Choosing moments to bound the energy of a C₁₂H₁₂ dication with one hexagon in the Hubbard model

The neutral parent is C₁₂H₁₂, with the SMILES [CH2]C([CH2])=Cc1cccc(C=C)c1. Its 12 carbons, numbered in that order, have one π orbital each, and the 12 bonds are 1–2–3, 4–5–…–11, 2–4, 5–12 and 9–12. The Hamiltonian is H = −t Σ hᵢⱼ + U Σ nᵢ↑nᵢ↓, where hᵢⱼ = Σσ (c†ᵢσ cⱼσ + h.c.) hops along a bond. Here t = 1 and U = 8, so energies are in units of t.

E₀ is the lowest energy of this finite lattice model with 10 π electrons. Which of nine families of constraints raise a lower bound on it most cheaply?

Bounds are rounded outwards (lower ones down, upper ones up), and in the table of candidates, shares between 1.5% and 2% are rounded down. Unless stated otherwise, gaps and percentages come from the printed numbers.

The Hückel levels are ±2.244, ±1.822, ±1.414, ±1.093, ±0.671 and 0 (twice), so 10 free electrons close a shell below a gap of 0.671, at a total of −14.49. With the interaction, the best determinant found, with Sᶻ = 1, gives E₀ ≤ −5.004, and a Lanczos vector of spin 0 over 627,264 determinants gives E₀ ≤ −6.787. Their difference, 1.783, serves as the correlation energy.

A ground state makes the matrix ⟨A†B⟩ positive semidefinite for A, B in any list of operators, and has ⟨A†(Σnᵢ − 10)⟩ = 0, so the least ⟨H⟩ under these conditions is a lower bound. The first list has 1, cᵢσ, nᵢ, nᵢ↑nᵢ↓, cᵢ↑cᵢ↓, the spins Sᵢ and their adjoints. Averaging over spin rotations and the symmetry (1↔3) leaves 413 unknown moments, and the bound is −14.489, which up to rounding is no better than dropping the interaction. No state has the optimal moments found. They make atom 10 empty, single and double with probabilities p₀ = 0.000, p₁ = 1.000 and p₂ = 0.000, for which Cauchy–Schwarz limits √(⟨h₉,₁₀⟩² + ⟨h₁₀,₁₁⟩²) to √(8p₁)(√p₀ + √p₂) = 0.00, yet they have √(0.808² + 1.825²) = 2.00.

At atom 2 the equations of motion are
  [c₂↑, H] = −c₁↑ − c₃↑ − c₄↑ + 8n₂↓c₂↑,
  [n₂↓c₂↑, H] = 8n₂↓c₂↑ − (n₂↓c₁↑ − S⁻₂c₁↓ + c†₁↓c₂↑c₂↓) − (n₂↓c₃↑ − S⁻₂c₃↓ + c†₃↓c₂↑c₂↓) − (n₂↓c₄↑ − S⁻₂c₄↓ + c†₄↓c₂↑c₂↓).
They suggest some of these nine candidates, each taken together with adjoints, spin-rotated images and i ↔ j:
- Hubbard operators: nᵢ↓cᵢ↑ on the 12 atoms
- bond hops: c†ᵢσ cⱼσ′ on the 12 bonds
- spin-dressed electrons: Sᶻᵢcⱼ↑ + S⁻ᵢcⱼ↓ on the 12 bonds
- pair-dressed holes: c†ⱼ↓cᵢ↑cᵢ↓ on the 12 bonds
- spin-3/2 operators: S⁺ᵢcⱼ↓ on the 12 bonds
- spin-dressed Hubbard operators: Sᶻᵢ(nⱼ↓ − ½)cⱼ↑ + S⁻ᵢ(nⱼ↑ − ½)cⱼ↓ on the 12 bonds
- distant spin dressings: Sᶻᵢcₖ↑ + S⁻ᵢcₖ↓ on the 15 pairs i, k two bonds apart
- distant charge dressings: nᵢcₖ↑ on the 15 pairs i, k two bonds apart
- three-site density matrices: ρ ⪰ 0 on the 15 connected triples

Each round tries every candidate left. The table gives the share of the remaining gap that it closes, and in brackets the moments that it adds. Of those that close at least 2% and a third of the round's largest share, the best per added moment is kept. A row ends when its family is kept, and too large means over 3500 moments. Nothing tried in round 5 reaches 2%, so we stop there. Figures for sets whose bounds aren't printed use unrounded values.

candidate | round 1 | round 2 | round 3 | round 4 | round 5
Hubbard operators | 72% (167)
bond hops | 65% (532) | 6% (510) | 1% (469) | 1% (387) | <0.1% (387)
spin-dressed electrons | 0% (443) | 58% (610)
pair-dressed holes | 48% (419) | 6% (597) | 3% (946) | 5% (796) | too large
spin-3/2 operators | 0% (286) | 0% (264) | 3% (168) | 0% (168) | 0% (168)
spin-dressed Hubbard operators | 0% (497) | 26% (610) | 24% (892) | 28% (796)
distant spin dressings | 0% (606) | 28% (784) | 18% (1246) | 12% (1192) | too large
distant charge dressings | <0.1% (593) | 7% (771) | 1.9% (1274) | 4% (1166) | too large
three-site density matrices | 80% (1000) | 59% (926) | 36% (776)

round | added | moments | largest block | seconds for the kept set | E₀ ≥ | gap/correlation energy
1 | Hubbard operators | 580 | 22 | 0.3 | −8.956 | 122%
2 | spin-dressed electrons | 1190 | 44 | 1.2 | −7.701 | 51%
3 | three-site density matrices | 1966 | 44 | 5.9 | −7.369 | 33%
4 | spin-dressed Hubbard operators | 2762 | 66 | 12 | −7.207 | 24%

The spin-dressed electrons work together with the Hubbard operators: they raise the bound by under 0.001 in round 1, but by 1.255 in round 2. Once the Hubbard operators are in, the gain from three-site density matrices falls from 6.154 to 1.284. Leaving one family out of the final set multiplies its gap by 1.81 (Hubbard operators), 1.73 (spin-dressed electrons), 1.67 (three-site density matrices) and 1.39 (spin-dressed Hubbard operators).

Here are some uncertified moments of the optima found, beside the symmetry-averaged trial state's. Spin correlations are left out where the energy needn't fix them yet.

moment | round 1 | round 2 | round 4 | trial state
⟨n₁⟩ | 0.927 | 0.900 | 0.870 | 0.931
⟨n₂⟩ | 0.750 | 0.782 | 0.766 | 0.824
⟨n₄⟩ | 0.853 | 0.800 | 0.776 | 0.746
⟨n₅⟩ | 0.779 | 0.780 | 0.804 | 0.785
⟨n₆⟩ | 0.825 | 0.823 | 0.838 | 0.825
⟨n₁↑n₁↓⟩ | 0.010 | 0.011 | 0.011 | 0.012
⟨n₂↑n₂↓⟩ | 0.022 | 0.032 | 0.036 | 0.039
⟨n₄↑n₄↓⟩ | 0.014 | 0.018 | 0.020 | 0.021
⟨n₅↑n₅↓⟩ | 0.023 | 0.030 | 0.037 | 0.038
⟨n₆↑n₆↓⟩ | 0.015 | 0.020 | 0.025 | 0.022
⟨h₁₂⟩ | 0.887 | 0.798 | 0.770 | 0.677
⟨h₂₄⟩ | 0.810 | 0.807 | 0.815 | 0.804
⟨h₄₅⟩ | 0.840 | 0.836 | 0.846 | 0.839
⟨h₅₆⟩ | 0.818 | 0.774 | 0.772 | 0.725
⟨h₅,₁₂⟩ | 0.829 | 0.777 | 0.750 | 0.754
⟨S₁·S₂⟩ | – | −0.291 | −0.251 | −0.279
⟨S₂·S₄⟩ | – | −0.181 | −0.154 | −0.177
⟨S₄·S₅⟩ | – | −0.230 | −0.218 | −0.194
⟨S₅·S₆⟩ | – | −0.206 | −0.199 | −0.183

The mean occupations per one-electron orbital, each rounded on its own, are:

level | round 1 | round 2 | round 4 | trial state
−2.244 | 1.707 | 1.698 | 1.701 | 1.664
−1.822 | 1.602 | 1.619 | 1.629 | 1.593
−1.414 | 1.489 | 1.544 | 1.558 | 1.520
−1.093 | 1.374 | 1.433 | 1.439 | 1.466
−0.671 | 1.204 | 1.113 | 1.131 | 0.957
0.000 | 0.910 | 0.713 | 0.624 | 0.703
0.671 | 0.525 | 0.381 | 0.362 | 0.337
1.093 | 0.257 | 0.246 | 0.269 | 0.310
1.414 | 0.017 | 0.227 | 0.264 | 0.277
1.822 | 0.004 | 0.164 | 0.199 | 0.247
2.244 | 0.0004 | 0.149 | 0.200 | 0.222

With the multipliers checked in interval arithmetic, the families kept give −7.207 ≤ E₀ ≤ −6.787. For other values of U, here is the bracket with the first list and Hubbard operators, and the share of it that one more family closes.

U | 1 | 2 | 4 | 16
E₀ ≤ | −12.452 | −10.827 | −8.683 | −5.515
E₀ ≥ | −12.629 | −11.461 | −10.171 | −8.083
bond hops | 7% | 10% | 11% | 3%
spin-dressed electrons | 61% | 59% | 55% | 59%
pair-dressed holes | 16% | 11% | 8% | 3%
spin-3/2 operators | 0% | 0% | 0% | 0%
spin-dressed Hubbard operators | 14% | 14% | 17% | 37%
distant spin dressings | 46% | 36% | 29% | 26%
distant charge dressings | 22% | 11% | 8% | 8%
three-site density matrices | 34% | 39% | 46% | 72%